Five s and d bosons between the U(5), O(6) and SU(3) limits: the lowest L = 2 level

In the interacting boson model of a nucleus, five bosons occupy one s and five d states. With n_d the number of d bosons, d̃_m = (−1)^m d_(−m) and T_k = [d† × d̃] coupled to rank k,
H = 10 n_d − Q·Q, Q = d†s + s†d̃ − 0.4 (√7/2) T₂,
in units of the quadrupole strength. Bound E, the lowest energy with angular momentum L = 2.

After allowing for any numerical error, bounds are rounded outwards (lower ones down, upper ones up), and gaps come from the printed numbers. In the pair matrices, diagonal elements are rounded down, and the others away from zero.

Q = 0.6 Q′ + 0.4 Q″ mixes generators of O(6) and SU(3), so Q·Q = 0.6 Q′·Q′ + 0.4 Q″·Q″ − 0.42 T₂·T₂. In the labels σ of O(6) and τ of O(5), Q′·Q′ = σ(σ + 4) − τ(τ + 3), while Q″·Q″ = C/2 − 3L(L + 1)/8 with the SU(3) Casimir C = λ² + μ² + λμ + 3λ + 3μ, and T₂·T₂ = [4n_d(n_d + 5) − 4τ(τ + 3) + L(L + 1)]/14. So at L = 2, H = f − 0.6 σ(σ + 4) − 0.2 C, with f = 10.6 n_d + 0.12 n_d² + 0.48 τ(τ + 3) + 1.08, and E is at least the sum of the parts' minima. This L allows τ = 1, 2, 4, 5 with n_d = τ, τ + 2, …, and f is least at n_d = 1, τ = 1. With σ ≤ 5 and C ≤ 10·13 (at λ = 10, μ = 0), E ≥ 13.72 − 27 − 26 ≥ −39.28. The first two parts both conserve τ, and together are tridiagonal in n_d, since σ(σ + 4) = 5·9 − P†P with P = d̃·d̃ − s². At τ = 1 the diagonal is (−6.08, 18.48, 53.6) and the off-diagonal −0.6·(√168, √72), with no eigenvalue below −8.37. Next, τ = 2 has none below 2.90, τ = 4 none below 31.84 and τ = 5 none below 49.28. So E ≥ −8.37 − 26 ≥ −34.37.

H is also a sum over 10 pairs, once one-body terms are shared among 4 partners. On the pair states (s², d²) of spin 0, (sd, d²) of spin 2 and d² of spin 4, the pair Hamiltonian, rounded so that its lowest eigenvalues can only fall, is [−2.5, −4.4722; −4.4722, 3.8], [−1.07, 1.4967; 1.4967, 4.48] and 4.2, with lowest eigenvalues ≥ −4.8202, −1.4479 and 4.2. So E ≥ 10·(−4.8202) ≥ −48.21. Fixing ⟨L·L⟩ = 6 gives −34.55. That optimum is no state, since its unrounded moments give ⟨|d†s − s†d̃|²⟩ ≈ −1.4 and ⟨T₃·T₃⟩ ≈ −0.58.

Squares of one-body operators can't be negative, so they can be subtracted from H first, as can any multiple of L·L − 6, which vanishes in this sector. The best choice, rounded, is O₁†·O₁ + 0.665 (L·L − 6), with O₁ = −0.32 d†s + 0.91 s†d̃ + 0.07 (√7/2) T₂. The pair matrices become [−2.357, −3.1699; −3.1699, 9.7485], [−2.9362, 1.4194; 1.4194, 6.4593] and −3.1393, with lowest eigenvalues ≥ −3.1369, −3.146 and −3.1393. So E ≥ 10·(−3.146) ≥ −31.46. Unrounded, the bound is −31.39. Reoptimized, it falls to −33.40 without the squares of rank 2, while any other one kind can be left out to these digits.

The lowest L = 2 states of the three symmetry limits, and diagonalization (25 states), give upper bounds. The relaxations' moments are uncertified.
source | bound on E | ⟨n_d⟩ | ⟨n_d²⟩ | ⟨Q·Q⟩
U(5) vibrator | ≤ −19.27 | 1.00 | 1.00 | 29.28
O(6) γ-soft rotor | ≤ −22.01 | 2.00 | 5.20 | 42.02
SU(3) rotor | ≤ −12.48 | 3.07 | 10.69 | 43.23
diagonalization | ≤ −26.81 | 1.50 | 2.99 | 41.80
with squares (30 ms) | ≥ −31.39 | 1.01 | 3.27 | 41.51
pairs and L·L (20 ms) | ≥ −34.55 | 0.98 | 4.92 | 44.40
So −31.39 ≤ E ≤ −26.81, with the lower bound from the unrounded squares, which aren't printed. Relative to the quadrupole energy 41.80, the gaps are 30% for the separate Casimirs, 18% for the tridiagonal bound, 19% for pairs with ⟨L·L⟩ fixed and 11% with squares. Those last two fix only the mean of L·L, and mixing 3/55 of the true L = 10 level into the L = 0 one meets that at the energy (3/55)·42.00 + (52/55)·(−34.87) ≈ −30.68, which no positivity condition could exclude.

Two lower bounds and the upper bound, for even L up to 8:
L | tridiagonal | with squares | E ≤
0 | −44.36 | −35.37 | −34.87
2 | −34.37 | −31.39 | −26.81
4 | −20.58 | −22.06 | −14.78
6 | −3.17 | −7.36 | 0.87
8 | 17.72 | 14.03 | 19.86
E(2) − E(0) lies between 3.48 and 8.56, and the ratio [E(4) − E(0)]/[E(2) − E(0)] between 1.72 and 5.78.